Building the Kantorovich potential of three electrons on 9 sites of a face-centred cubic lattice

A finite lattice model has three electrons, at most one per site. With coordinates in units of 1/√2, the sites are A (2,0,0), B (1,0,1), C (0,1,1), D (1,1,2), E (2,2,2), F (1,3,2), G (0,1,3), H (2,1,3), J (1,2,3). The Coulomb pair energy 120/r is rounded to w = 120, 85, 69, 60, 54, 45 at squared distances r² = 1, 2, 3, 4, 5, 7. The mean occupations are ρ = A 0.4, B 0.4, C 0.3, D 0.4, E 0.3, F 0.2, G 0.1, H 0.6, J 0.3. A plan is a mixture of configurations (lists of occupied sites) with these means, and V is the least mean repulsion of any plan. No quantum state with these occupations has less.

The pair energies are
    B   C   D   E   F   G   H   J
A 120  69  69  60  45  45  54  45
B     120 120  69  54  69  69  60
C         120  69  69  85  60  69
D             120  85 120 120 120
E                 120  69 120 120
F                      69  69 120
G                          85 120
H                             120

Given any potential u on the sites, call a configuration's repulsion minus its sum of u its net energy. If c is the lowest of the 84 net energies, averaging gives V ≥ c + Σ u_i ρ_i. Start from the Hartree potential Σ_{j≠i} w_ij ρ_j, rounded: u = A 174, B 230, C 223, D 285, E 259, F 215, G 241, H 210, J 255. The lowest is BEG, with c = 207 − 230 − 259 − 241 = −523, so V ≥ −523 + 689.8 = 166.8.

If every lowest configuration has at most k electrons in a set S, but ρ(S) > k, raising u on S by δ gains δ(ρ(S) − k), until a fuller configuration ties. Each step scans many sets for an S with a large gain. It lists the configurations that are lowest, then one that ties with them soonest and its present net energy. A site written twice counts double, and is raised by 2δ.
1. S = ABCDH has ρ = 2.1 but gets 1 from BEG. ADJ has 2 there, at 234 − 174 − 285 − 255 = −480, so δ = 43. Now u = (217, 273, 266, 328, 259, 215, 241, 253, 255), c = −566, V ≥ 214.1.
2. S = CEFHJ has ρ = 1.7 but gets 1 from ADJ, BEG. ACJ has 2 there, at 183 − 217 − 266 − 255 = −555, so δ = 11. Now u = (217, 273, 277, 328, 270, 226, 241, 264, 266), c = −577, V ≥ 221.8.
3. S = EHJ has ρ = 1.2 but gets 1 from ACJ, ADJ, BEG. CEH has 2 there, at 249 − 277 − 270 − 264 = −562, so δ = 15. Now u = (217, 273, 277, 328, 285, 226, 241, 279, 281), c = −592, V ≥ 224.8.
4. S = BDH has ρ = 1.4 but gets at most 1 from ACJ, ADJ, BEG, CEH. BFH has 2 there, at 192 − 273 − 226 − 279 = −586, so δ = 6. Now u = (217, 279, 277, 334, 285, 226, 241, 285, 281), c = −598, V ≥ 227.2.
5. S = ABDEH has ρ = 2.1 but gets 2 from ADJ, BEG, BFH, CEH. ADH has 3 there, at 243 − 217 − 334 − 285 = −593, so δ = 5. Now u = (222, 284, 277, 339, 290, 226, 241, 290, 281), c = −608, V ≥ 227.7.
6. S = ABC has ρ = 1.1 but gets 1 from ADH, ADJ, BEG, BFH, CEH. ACH has 2 there, at 183 − 222 − 277 − 290 = −606, so δ = 2. Now u = (224, 286, 279, 339, 290, 226, 241, 290, 281), c = −610, V ≥ 227.9.
7. S = BCD has ρ = 1.1 but gets 1 from ACH, ADH, ADJ, BEG, BFH, CEH. CDH has 2 there, at 300 − 279 − 339 − 290 = −608, so δ = 2. Now u = (224, 288, 281, 341, 290, 226, 241, 290, 281), c = −612, V ≥ 228.1.
8. S = ABBCDEHJ has ρ = 3.1 but gets 3 from ACH, ADH, ADJ, BEG, BFH, CDH, CEH. BCH has 4 there, at 249 − 288 − 281 − 290 = −610, so δ = 2. Now u = (226, 292, 283, 343, 292, 226, 241, 292, 283), c = −618, V ≥ 228.3.

The lowest configurations can now be mixed into ρ, and such a plan attains the bound:
probability | configuration | repulsion | sum of u
0.3 | ADJ | 69 + 45 + 120 = 234 | 852
0.2 | BFH | 54 + 69 + 69 = 192 | 810
0.2 | CEH | 69 + 60 + 120 = 249 | 867
0.1 | ACH | 69 + 54 + 60 = 183 | 801
0.1 | BDH | 120 + 69 + 120 = 309 | 927
0.1 | BEG | 69 + 69 + 69 = 207 | 825
Hence V = 0.3·234 + 0.2·192 + 0.2·249 + 0.1·183 + 0.1·309 + 0.1·207 = 228.3, which is 116.24 below the mean field, Σ_{i<j} w_ij ρ_i ρ_j = 344.54. Relative to that 116.24, the gap was 53% initially, 5.6% after step 2, 0.95% after step 4, 0.34% after step 6 and 0.17% after step 7.

Since c doesn't depend on ρ, the same u is a tangent bound for every other density:
charge moved | tangent bound | exact | an optimal plan
0.1 from E to F | 228.3 − 0.1·66 = 221.7 | 221.7 | 0.3 ADJ + 0.3 BFH + 0.1 ACH + 0.1 BEG + 0.1 CDH + 0.1 CEH
0.2 from J to C | 228.3 + 0.2·0 = 228.3 | 229.2 | 0.3 ACH + 0.2 BFH + 0.1 ADJ + 0.1 BDE + 0.1 BEG + 0.1 CDE + 0.1 CDH
0.3 from H to J | 228.3 − 0.3·9 = 225.6 | 228 | 0.4 ADJ + 0.1 BCJ + 0.1 BEG + 0.1 BEJ + 0.1 BFH + 0.1 CEH + 0.1 CFH
0.3 from J to F | 228.3 − 0.3·57 = 211.2 | 216.1 | 0.3 BFH + 0.2 ADE + 0.1 ACH + 0.1 ADF + 0.1 BEG + 0.1 CDH + 0.1 CFH